Casimir inequalities for a spin-(1, ½, ½, ½) Heisenberg strip with four sites, two triangles and one pendant spin per cell

Each cell n ∈ ℤ has spins aₙ, bₙ, cₙ and dₙ of lengths 1, ½, ½ and ½ (ħ = 1), and

H = Σₙ [aₙ·bₙ + aₙ·cₙ + aₙ·dₙ + cₙ·aₙ₊₁ + dₙ·aₙ₊₁ + cₙ·dₙ].

Bound the ground-state energy per cell, e, in exact rationals by adding angular momenta.

Bounds and percentage ranges are rounded outwards (lower ends down, upper ends up), but a fraction's decimal after ≈ is rounded to the nearest. The gap and percentages come from the printed bounds.

Averaged over n, let x = ⟨aₙ·bₙ⟩, y = ⟨aₙ·cₙ + aₙ·dₙ + cₙ·aₙ₊₁ + dₙ·aₙ₊₁⟩/4 and z = ⟨cₙ·dₙ⟩, so that e = x + 4y + z. A block here is two groups of spins, with one coupling inside each and one between them. The pairs in a group of total length A add up to [A(A + 1) − Σs(s + 1)]/2, and groups of lengths A ≥ B have a scalar product in [−B(A + 1), AB]. A block's lowest level, averaged over its images under the lattice's symmetries, is a linear inequality on the means, and a linear program combines these.

Single bonds give x ≥ −1, y ≥ −1 and z ≥ −3/4, so e ≥ −1 − 4 − 3/4 = −23/4 = −5.75.

Blocks of three spins:
- c₁·(a₁ + a₂) ≥ −½×(2 + 1), so y ≥ −3/4 (the last optimum had −1).
- With c₁ + d₁ of length 0 or 1, a₂·(c₁ + d₁) + 2 c₁·d₁ is at least 0 − 3/2 = −3/2 or −2 + 1/2 = −3/2, so y + z ≥ −3/4 (was −7/4).
Then e = x + 3y + (y + z) ≥ −1 − 9/4 − 3/4 = −4. An optimal point is x = −1, y = −3/4, z = 0.

Blocks of four spins:
- With c₁ + d₁ of length 0 or 1, (a₁ + a₂)·(c₁ + d₁) + 3 c₁·d₁ is at least 0 − 9/4 = −9/4 or −3 + 3/4 = −9/4, so 4y + 3z ≥ −9/4 (was −3).
Then e = x + (8/3)y + (1/3)(4y + 3z) ≥ −1 − 2 − 3/4 = −15/4 = −3.75. An optimal point is x = −1, y = −3/4, z = 1/4.

Blocks of five spins:
- a₂·(c₁ + d₁ + b₂ + c₂) ≥ −1×(2 + 1), so x + 3y ≥ −3 (was −13/4).
Then e = (1/9)x + (8/9)(x + 3y) + (1/3)(4y + 3z) ≥ −1/9 − 8/3 − 3/4 = −127/36 ≈ −3.5278. An optimal point is x = −1, y = −2/3, z = 5/36.

Blocks of six spins:
- a₂·(c₁ + d₁ + b₂ + c₂ + d₂) ≥ −1×(5/2 + 1), so x + 4y ≥ −7/2 (was −11/3).
Then e = (1/3)x + (2/3)(x + 4y) + (1/3)(4y + 3z) ≥ −1/3 − 7/3 − 3/4 = −41/12 ≈ −3.4167. An optimal point is x = −1, y = −5/8, z = 1/12.

Bring in the uncoupled p = ⟨bₙ·cₙ + bₙ·dₙ + cₙ·bₙ₊₁ + dₙ·bₙ₊₁⟩/4, q = ⟨cₙ·dₙ₊₁ + dₙ·cₙ₊₁⟩/2 and r = ⟨cₙ·cₙ₊₁ + dₙ·dₙ₊₁⟩/2, which must cancel in the end:
- With c₁ + d₁ + b₂ + c₂ + d₂ of length ½, 3/2 or 5/2, 5 a₂·(c₁ + d₁ + b₂ + c₂ + d₂) + 2 (c₁·d₁ + c₁·b₂ + c₁·c₂ + c₁·d₂ + d₁·b₂ + d₁·c₂ + d₁·d₂ + b₂·c₂ + b₂·d₂ + c₂·d₂) is at least −5 − 3 = −8, −25/2 + 0 = −25/2 or −35/2 + 5 = −25/2, so 5x + 20y + 4z + 8p + 4q + 4r ≥ −25/2.
- With c₁ + d₁ of length 0 or 1, −2 b₁·(c₁ + d₁) + c₁·d₁ is at least 0 − 3/4 = −3/4 or −1 + 1/4 = −3/4, so z − 4p ≥ −3/4.
- With c₁ + d₁ of length 0 or 1, −2 c₂·(c₁ + d₁) + c₁·d₁ is at least 0 − 3/4 = −3/4 or −1 + 1/4 = −3/4, so z − 2q − 2r ≥ −3/4.
Then e = (3/8)(x + 4y) + (1/8)(5x + 20y + 4z + 8p + 4q + 4r) + (1/4)(z − 4p) + (1/4)(z − 2q − 2r) ≥ −21/16 − 25/16 − 3/16 − 3/16 = −13/4 = −3.25. An optimal point is x = −1, y = −5/8, z = 1/4, p = 1/4, q = 1/4, r = 1/4.

All two-group blocks of up to six among seven consecutive spins (ordered a₁, b₁, c₁, d₁, a₂, …), with 11 unknowns, stay at −13/4. The uncoupled p, q and r were picked with hindsight, by trying subsets of the means in this program's certificate.

From above, take products of blocks in which two groups at full length are coupled to their least total spin. The projection theorem gives the moments, and a bond between blocks has their product. Periods of 1 and 2 cells were searched.
- Single spins, repeated every cell: point a₁ up and b₁, c₁, d₁ down. Then x = −1/2, y = −1/2 and z = 1/4, so e ≤ −9/4 = −2.25.
- Pairs: nothing lower was found.
- Up to five spins, repeated every cell: couple d₁ + b₂ + c₂ (spin 3/2) with a₂ to total spin ½, pointing up, so that, for example, ⟨d₁·a₂⟩ = −5/6, ⟨dᶻ₁⟩ = 5/18 and ⟨aᶻ₂⟩ = −1/3. Then x = −5/6, y = (−2×5/6 − 2×5/54)/4 = −25/54 and z = 25/324, so e ≤ −845/324 ≈ −2.6080.

Numerically, locally translation-invariant density matrices on 10 spins certify e ≥ −3.142 (0.8 s for the best cluster tried), and a matrix-product state of bond dimension 32 certifies e ≤ −3.098 (0.8 s). The gap between the rational bounds −13/4 and −845/324 is 0.642, about 21% of |e| ≈ 3.098. By the numerical bounds, the rational lower bound's own error is 16 to 24% of that gap.

The matrix-product state has x = −0.7667, y = −0.6455, z = 0.2500, p = 0.2298, q = 0.2084 and r = 0.2084 (uncertified). Its excess over −13/4, which includes its own error, is the sum of each inequality's slack times its multiplier:

inequality | slack | multiplier | product
x + 4y ≥ −7/2 | 0.1513 | 3/8 | 0.0567
5x + 20y + 4z + 8p + 4q + 4r ≥ −25/2 | 0.2621 | 1/8 | 0.0328
z − 4p ≥ −3/4 | 0.0808 | 1/4 | 0.0202
z − 2q − 2r ≥ −3/4 | 0.1664 | 1/4 | 0.0416

These products, from the rounded means, add up to 0.1513.

With coupling J on the z bonds, e = x + 4y + Jz. Leaving out the uncoupled pairs, the inequalities above give:

J | optimal x, y, z | e ≥
0 to 3 | −1, −5/8, 1/12 | −7/2 + (1/12)J
3 to 4 | −1, 0, −3/4 | −1 − (3/4)J